Gap of a valence-bond solid of spins 3/2, 1 and 2

An infinite chain repeats the sites A, B, C, D, E, F, of spins 3/2, 1, 1, 1, 3/2, 2. H = Σhᵢ has P(5/2) on AB, P(2) on BC, 4P(2) on CD, P(5/2) on DE, 3P(5/2) + 3P(7/2) on EF and P(5/2) + P(7/2) on FA, where P(J) projects two neighbours on total spin J. Bound the bulk gap Δ.

All bounds are rounded outwards (lower ones down, upper ones up). The percentage width comes from the printed bounds, as does the percentage after “at least”, which is rounded down.

The ground state Ω has n = 1, 1, 1, 1, 2, 2 spin-½ singlets on AB, BC, CD, DE, EF, FA, which caps J at 3/2, 1, 1, 3/2, 3/2, 3/2, and is unique by the AKLT argument. With x = Sᵢ·Sᵢ₊₁:
AB, DE: J = 1/2, 3/2, 5/2 has x = −5/2, −1, 3/2, so h = (2x + 5)(x + 1)/20
BC: J = 0, 1, 2 has x = −2, −1, 1, so h = (x + 2)(x + 1)/6
CD: J = 0, 1, 2 has x = −2, −1, 1, so h = 2(x + 2)(x + 1)/3
EF: J = 1/2, 3/2, 5/2, 7/2 has x = −9/2, −3, −1/2, 3, so h = −(2x + 9)(x + 3)(x − 4)/30
FA: J = 1/2, 3/2, 5/2, 7/2 has x = −9/2, −3, −1/2, 3, so h = −(2x + 9)(x + 3)(x − 4)/90

Upper bounds. The single mode ΣuᵢSᵢᶻΩ is orthogonal to Ω. Sᵢᶻ raises a bond's total spin J by at most 1, so the bond costs K|uᵢ − uᵢ₊₁|², with K the product of the top J's probability, the mean squared matrix element and the first penalty. Correlations are ⟨SᵢᶻSⱼᶻ⟩ = (Sᵢ+1)(Sⱼ+1)/3 times −n/(n+2) for each bond between.
bond | J: probability | squared element | K | −n/(n+2)
AB | 1/2: 4/9, 3/2: 5/9 | 3/2 → 5/2: 3/10 | 1/6 | −1/3
BC | 0: 1/3, 1: 2/3 | 1 → 2: 5/18 | 5/27 | −1/3
CD | 0: 1/3, 1: 2/3 | 1 → 2: 5/18 | 20/27 | −1/3
DE | 1/2: 4/9, 3/2: 5/9 | 3/2 → 5/2: 3/10 | 1/6 | −1/3
EF | 1/2: 1/2, 3/2: 1/2 | 3/2 → 5/2: 7/10 | 21/20 | −1/2
FA | 1/2: 1/2, 3/2: 1/2 | 3/2 → 5/2: 7/10 | 7/20 | −1/2
For uᵢ = (−1)ⁱ a cell has energy 1436/135 and squared norm 6752/323, so Δ ≤ 0.509. Multiplying uᵢ by 6, 4, −1, 2, 1, 1 on A, B, C, D, E, F changes these to 22639/540 and 471815/3876, so Δ ≤ 0.345. Optimizing a plane wave that alters Ω's matrix-product tensors on 1, 2, 3, 4 sites (19, 63, 196, 612 parameters, 2 s) gives Δ ≤ 0.331, 0.2998, 0.2973, 0.2970 at a phase per cell of 0. On 3 sites, waves with Sᶻ = 0, 1, 2 give 0.2973, 0.2973, 0.737.

On three sites the penalized spins of the two bonds overlap by 6j symbols. The lowest sectors of h₁ + h₂ with several states in which both bonds can be penalized:
sites | total spin | bond spins | overlaps | least nonzero level
ABC | 3/2 | 5/2 × 2 | [[√5/10]] | 20E² − 40E + 19 = 0, E = (10 − √5)/10
ABC | 5/2 | 5/2 × 2 | [[√30/10]] | 10E² − 20E + 7 = 0, E = (10 − √30)/10
BCD | 1 | 2 × 2 | [[1/6]] | 9E² − 45E + 35 = 0, E = (15 − √85)/6
BCD | 2 | 2 × 2 | [[1/2]] | E² − 5E + 3 = 0, E = (5 − √13)/2
CDE | 3/2 | 2 × 5/2 | [[√5/10]] | 5E² − 25E + 19 = 0, E = (25 − 7√5)/10
CDE | 5/2 | 2 × 5/2 | [[√30/10]] | 5E² − 25E + 14 = 0, E = (25 − √345)/10
DEF | 3/2 | 5/2 × 5/2 | [[3/10]] | 100E² − 400E + 273 = 0, E = (20 − √127)/10
DEF | 5/2 | 5/2 × 5/2,7/2 | [[6√14/35,1/√35]] | (E − 3)(25E² − 100E + 42) = 0, E = (10 − √58)/5
DEF | 7/2 | 5/2 × 5/2,7/2 | [[3√105/35,2√70/35]] | 3
EFA | 1 | 5/2 × 5/2 | [[3/10]] | 100E² − 400E + 273 = 0, E = (20 − √127)/10
EFA | 2 | 5/2,7/2 × 5/2,7/2 | [[47/70,4√3/35], [4√3/35,1/35]] | 2500E⁴ − 20000E³ + 51025E² − 44100E + 10584 = 0, E = 0.3914
EFA | 3 | 5/2,7/2 × 5/2,7/2 | [[23/35,6√10/35], [6√10/35,1/7]] | (E − 4)(25E² − 100E + 72) = 0, E = (10 − 2√7)/5
FAB | 3/2 | 5/2 × 5/2 | [[3/10]] | 7/10
FAB | 5/2 | 5/2,7/2 × 5/2 | [[6√14/35], [1/√35]] | (E − 1)(25E² − 50E + 14) = 0, E = (5 − √11)/5
FAB | 7/2 | 5/2,7/2 × 5/2 | [[3√105/35], [2√70/35]] | 1
Over all sectors, listed or not, the nonzero levels are at least 0.4522 on ABC; 0.6972 on BCD; 0.6425 on CDE; 0.4768 on DEF; 0.3913 on EFA; 0.3366 on FAB. As H² ≥ Σ(hᵢ + hᵢ₊₁)² − Σhᵢ², and h² is at most its largest weight times h, H² ≥ γH holds with γ, set by CD, equal to 0.6972 + 0.6425 − 4, which is not positive.

Lower bounds. Let εₘ be the least nonzero level of m consecutive terms with open ends. Terms more than 1 apart commute, so their products are ≥ 0, and ‖h‖ ≤ 4. Squaring the block and adding its translates, as Knabe did, then gives Δ ≥ (mεₘ − 4)/(m − 1), which no length below makes positive. More flexibly, a semidefinite program makes Σᵢⱼhᵢhⱼ/(m − |i − j|) − γΣhᵢ/m + Y⊗1 − 1⊗Y ≥ 0 on the block, where Y acts on the excited states of m − 1 terms, within each total spin. Over all translates Y cancels and only distant products are missing, so H² ≥ γH and Δ ≥ γ.
m | largest matrix | εₘ ≥ | its total spin and sites | unknowns in Y | γ | seconds
2 | 4 | 0.3366 | 5/2, FAB | 8 | fails (≈ −0.33) | 0.08
3 | 10 | 0.3211 | 2, EFAB | 74 | 0.217 | 0.3
4 | 27 | 0.3049 | 2, DEFAB | 640 | 0.2890 | 0.8
5 | 73 | 0.3077 | 1, CDEFAB | 5657 | 0.2958 | 38
6 | 284 | 0.3063 | 2, BCDEFAB | – | not run | 0.9

What mattered at m = 4. Each version of that inequality is limited by a worst block state (uncertified), whose products at distance 0, 1, … add up to about the best γ, in units of its energy. With Y = 0 it has 17, 17, 49, 17% of its energy on successive terms, whereas Y forces equal shares, on average over where the block starts.
version | % of its energy in the leading parts of h | products by distance | γ
Y = 0 | FA(5/2): 48, DE(5/2): 17, AB(5/2): 17, EF(5/2): 16, the rest: 2 | 1.3270, −1.4448, 0.1601, 0.0043 | 0.0467
no products beyond distance 1 | FA(5/2): 38, DE(5/2): 23, EF(5/2): 15, AB(5/2): 12, the rest: 12 | 1.3854, −1.3455 | 0.0399
full | FA(5/2): 42, AB(5/2): 24, DE(5/2): 13, BC(2): 10, the rest: 11 | 1.232, −1.049, 0.102, 0.004 | 0.2890

So 0.2958 ≤ Δ ≤ 0.2970, a width of 0.40% of the upper bound. The bound from the best explicit u above is too high by at least 16%.